Confining the equilibrium size of ²Σu⁺ in three electrons on charges 1, 3/2, 3/2 and 1 (line)

Three electrons move in the continuum around fixed point charges: X(1), X(2), X(3) and X(4) lie on a line in that order, with spacing R. In atomic units Ĥ = h₁ + h₂ + h₃ + 1/r₁₂ + 1/r₁₃ + 1/r₂₃ + C/R, with h = −∇²/2 − 1/r_X(1) − (3/2)/r_X(2) − (3/2)/r_X(3) − 1/r_X(4). Here C/R is the centres' exact repulsion, so C is 2·(3/2)/1 + (9/4)/1 + 2·(3/2)/2 + 1/3 ≈ 7.083. The point group is D∞h, of whose rotations about the z axis only multiples of 45° are used to sort the states. E(R) is the lowest level in ²Σu⁺ (transforming like z). Where is its minimum, with the shape held fixed?

Bounds are rounded outwards (lower ones down, upper ones up), C is rounded down in the bound for small R, and each chord's constant term comes from its rounded slope. Gaps and the percentage come from the printed numbers, and the gaps are rounded up.

At each size, h is replaced by certified lower bounds on its levels, and 1/r₁₂ by the smaller (Q r₁₂ Q)⁻¹ on a set Q of orbital pairs. That is Bazley's lower bound on E, and it also gives a ρ below the next level. A normalized ψ of K correlated Gaussians gives the upper bound λ, with residual r = (Ĥ − λ)ψ. For a shift c that makes Ĥ + c positive, (Ĥ − E)(Ĥ − ρ)/(Ĥ + c) ≥ 0. This weighted form of Temple's inequality puts E within the gap μ(ρ + c)/(ρ − λ) of λ, for a certified μ ≥ ⟨r|(Ĥ + c)⁻¹|r⟩, rounded up far enough to cover the rounding of λ. An uncertified scan with a small basis locates the well and guides the choice of sizes. At R = 2.12, where ρ = −2.235 and c = 10.559:

K | λ | weighted gap
16 | −2.644 | 0.0438·8.324/0.409 ≤ 0.892
32 | −2.661 | 0.0178·8.324/0.426 ≤ 0.348
64 | −2.668 | 0.00550·8.324/0.433 ≤ 0.106
128 | −2.6700 | 0.00146·8.324/0.4350 ≤ 0.0280

The well's lowest upper bound is U = −2.6700, at R = 2.12. Other sizes, each with its own c, can do with fewer Gaussians where they lie well above that:

R | Bazley | ρ | K | λ | weighted gap | best lower bound L | seconds
1 | −2.1280 | −1.008 | 64 | −2.0371 | 0.00417·11.509/1.0291 ≤ 0.0467 | −2.0838 | 35
1.6 | −2.6716 | −1.906 | 128 | −2.6166 | 0.00123·8.467/0.7106 ≤ 0.0147 | −2.6313 | 96
2.12 | −2.7208 | −2.235 | 128 | −2.6700 | 0.00146·8.324/0.4350 ≤ 0.0280 | −2.6980 | 94
3.5 | −2.6803 | −2.488 | 128 | −2.6240 | 0.000894·8.789/0.1360 ≤ 0.0578 | −2.6803 | 93
4 | −2.6526 | −2.512 | 128 | −2.6117 | 0.000592·10.518/0.0997 ≤ 0.0625 | −2.6526 | 76
4.7 | −2.6467 | −2.547 | 128 | −2.6004 | 0.000407·10.746/0.0534 ≤ 0.0820 | −2.6467 | 77
5.6 | −2.6350 | −2.580 | 128 | −2.593 | 0.000364·10.956/0.013 ≤ 0.307 | −2.6350 | 94
5.9 | −2.6364 | −2.589 | 128 | −2.593 | 0.000339·11.011/0.004 ≤ 0.934 | −2.6364 | 76
6.3 | −2.6340 | −2.596 | 128 | −2.597 | 0.000275·11.08/0.001 ≤ 3.047 | −2.6340 | 70
6.7 | −2.6330 | −2.605 | 64 | −2.602 | no bound | −2.6330 | 37
7.7 | −2.6320 | −2.624 | 64 | −2.620 | no bound | −2.6320 | 38

Scaling lengths by R turns R²Ĥ into a kinetic energy plus R times a fixed potential, so R²E is concave and lies above its chords. Between sizes a and b, R²(E − U) is therefore at least its own chord less |U|(R − a)(b − R). Give each size with L > U the reach w = R√((L − U)/|U|), rounded down. By Cauchy–Schwarz, E stays above U between two sizes whose reaches add up to more than the step between them:

R | L − U | w | w + next w, against the step
1 | 0.5862 | 0.468 | 0.66 > 0.6
1.6 | 0.0387 | 0.192 | —
2.12 | −0.0280 | no reach | —
3.5 | −0.0103 | no reach | —
4 | 0.0174 | 0.322 | 0.761 > 0.7
4.7 | 0.0233 | 0.439 | 1.08 > 0.9
5.6 | 0.0350 | 0.641 | 1.302 > 0.3
5.9 | 0.0336 | 0.661 | 1.392 > 0.4
6.3 | 0.0360 | 0.731 | 1.519 > 0.4
6.7 | 0.0370 | 0.788 | 1.706 > 1
7.7 | 0.0380 | 0.918 | —

For small R, uniting the centres and dropping the electrons' repulsion (1s² 2s, charge 5) gives E ≥ −28.125 + 7.0833/R, which is at least 7.29 up to R = 0.2. Its reach there is 0.386, and 0.854 > 0.8 joins it to R = 1. Over R ≤ 7.7, then, E is lowest between R = 1.6 and 4 (±43%), which proves a local minimum. The chords there, rounded down to R²E ≥ 9.8478 − 10.3650R, 19.6861 − 15.0057R and 34.4219 − 19.2159R, keep E above −2.728, −2.860 and −2.682, so that minimum is in [−2.860, −2.6700]. Reaching R = 7.7 from there costs at least 0.0380. Bazley's bounds alone first exceed U at R = 1 and 4, going outwards.